¹²⁰Pr in the d5/2–g7/2 shell model with a surface delta force

¹²⁰Pr is modelled as nine protons and eleven neutrons outside an inert ¹⁰⁰Sn core, in the finite basis of the orbits 1d5/2 and 0g7/2 at ε = 0 and 0.2 MeV. They interact only through the surface delta force −4πA δ(Ω₁₂), with all radial integrals set to 1 and A = 0.25 MeV for pairs of isospin 0 and 0.15 MeV for isospin 1. Bound the ground-state energy E, the lowest of 56,276 levels.

After allowing for any numerical error, bounds are rounded outwards (lower ones down, upper ones up). Gaps come from the printed numbers, and each set of other percentages is rounded to sum to 100%, counting any unlisted rest.

Diagonal elements of the interaction V, in MeV:
d5/2–d5/2, J = 0…5: −0.45, −0.41, −0.10, −0.23, −0.04, −0.36
d5/2–g7/2, J = 1…6: −1.29, −0.47, −0.31, −0.32, −0.13, −0.41 (T = 0) and 0, −0.03, 0, −0.08, 0, −0.21 (T = 1)
g7/2–g7/2, J = 0…7: −0.60, −0.52, −0.14, −0.25, −0.07, −0.23, −0.03, −0.41
Between J = 0 pairs in d5/2, g7/2, V ≈ [−0.45, −0.52; −0.52, −0.60].

Average over all determinants of protons (d5/2)⁶ (g7/2)³, neutrons (d5/2)⁶ (g7/2)⁵. Pair counts times means of the unrounded V, isospin 0 then 1, are 21·(−0.321) + 45·(−0.090) for d5/2–d5/2, 24·(−0.375) + 72·(−0.075) for d5/2–g7/2 and 8.4375·(−0.333) + 19.5625·(−0.086) for g7/2–g7/2. With Σε = 1.6, this centroid gives E ≤ −28.08.

H is the sum over 190 pairs of V + (ε₁ + ε₂)/19, whose lowest eigenvalues, with their (J, T), are at least −1.738 (1, 0), −1.039 (0, 1), −0.460 (1, 0), −0.457 (2, 0), −0.452 (3, 0), −0.407 (5, 0), −0.398 (6, 0) and −0.387 (7, 0). So E ≥ 190·(−1.738) ≥ −330.22. By Yang's bound one pair state holds at most 20·10/(2·28) = 25/7 pairs, so filling the multiplets gives E ≥ (75/7)·(−1.738) + (75/7)·(−1.039) + (75/7)·(−0.460) + (125/7)·(−0.457) + 25·(−0.452) + (275/7)·(−0.407) + (325/7)·(−0.398) + (205/7)·(−0.387) ≥ −99.95.

Minimizing ⟨H⟩ over two-body density matrices that obey necessary conditions gives a lower bound. Coupled to good angular momentum, the matrix has 43 entries, with ⟨T²⟩ ≥ 2. D, Q and G require ⟨O†O⟩ ≥ 0 for O = aa, a†a† and a†a, and T1 and T2 require ⟨O†O + OO†⟩ ≥ 0 for a†a†a† and a†a†a, in blocks labelled by the rank and isospin of O. Where a row's optimum clearly violates a block not yet imposed, one is named. The last row gives up isospin averaging, to fix exactly Z = 9 valence protons.
conditions | blocks, largest size | E ≥ | gap | violated eigenvalue | time
D | 14, 3 | −235.03 | 5389% | G(1, 0): −13 | 10 ms
DQ | 28, 3 | −58.64 | 711% | G(1, 0): −1.7 | 20 ms
DG | 30, 4 | −34.67 | 75% | Q(4, 1): −0.17 | 40 ms
DQG | 44, 4 | −34.28 | 64% | T2(1/2, 1/2): −0.18 | 40 ms
+T1 | 63, 17 | −34.28 | 64% | T2(1/2, 1/2): −0.18 | 0.1 s
+T2 | 84, 49 | −33.37 | 40% | – | 0.5 s
+sharp Z | 88, 97 | −33.07 | 32% | – | 5 s
From above, Hartree–Fock (0.2 s) gives −29.76 and diagonalization (56,276 states, 16 s) gives −31.85. So −33.07 ≤ E ≤ −31.85 MeV, with the lower bound from the +sharp Z row, whose own certificate isn't printed. Gaps to that upper bound are shares of 3.77 MeV, the trial state's gain below the centroid.

In the trial state, the DQG certificate's squares make up its gap of 2.43 MeV (G 87%, Q 13%). Of its 16 G blocks, these matter most. Listed, from unrounded values, are the lowest eigenvalue at the DQ optimum, the MeV lost if the block is dropped, its squares' value in the trial state, and the main transitions in its leading square.
block | eigenvalue | loss | value | transitions
(1, 0) | −1.72 | 3.9 | 0.25 | 40% g7/2→d5/2, 26% d5/2→g7/2, 24% g7/2→g7/2
(5, 0) | −1.72 | 2.5 | 0.35 | 37% g7/2→d5/2, 26% g7/2→g7/2, 24% d5/2→g7/2
(3, 0) | −1.72 | 1.4 | 0.13 | 45% g7/2→g7/2, 31% d5/2→d5/2, 16% g7/2→d5/2
(1, 1) | −0.38 | 0.81 | 0.81 | 36% g7/2→d5/2, 30% d5/2→g7/2, 24% g7/2→g7/2
(2, 1) | −0.38 | 0.24 | 0.21 | 51% g7/2→g7/2, 37% d5/2→d5/2, 9% g7/2→d5/2
(4, 1) | −0.38 | 0.23 | 0.12 | 35% g7/2→g7/2, 25% g7/2→d5/2, 24% d5/2→d5/2
(6, 1) | −0.38 | 0.15 | 0.25 | 52% g7/2→d5/2, 34% d5/2→g7/2, 14% g7/2→g7/2

The orbits' occupations (uncertified), and the number of pairs in the fullest J = 0 isotriplet, with I the total spin:
optimum | d5/2 | g7/2 | pairs | ⟨I²⟩
DQ | 8.73 | 11.27 | 20.28 | −600.6
DQG | 8.83 | 11.17 | 2.06 | 0.0
+T1 | 8.83 | 11.17 | 2.06 | 0.0
+T2 | 9.12 | 10.88 | 2.51 | 0.2
Hartree–Fock | 9.47 | 10.53 | 2.12 | 24.0
diagonalization | 9.36 | 10.64 | 2.20 | 30.0

With ⟨H⟩ ≤ −31.84 (just above the upper bound) added, the last rung proves that the lowest state has, on average, 6.64 to 11.19 nucleons in d5/2 and 8.81 to 13.36 in g7/2. So d5/2 holds at least 0.81 fewer than the 12 of simple filling.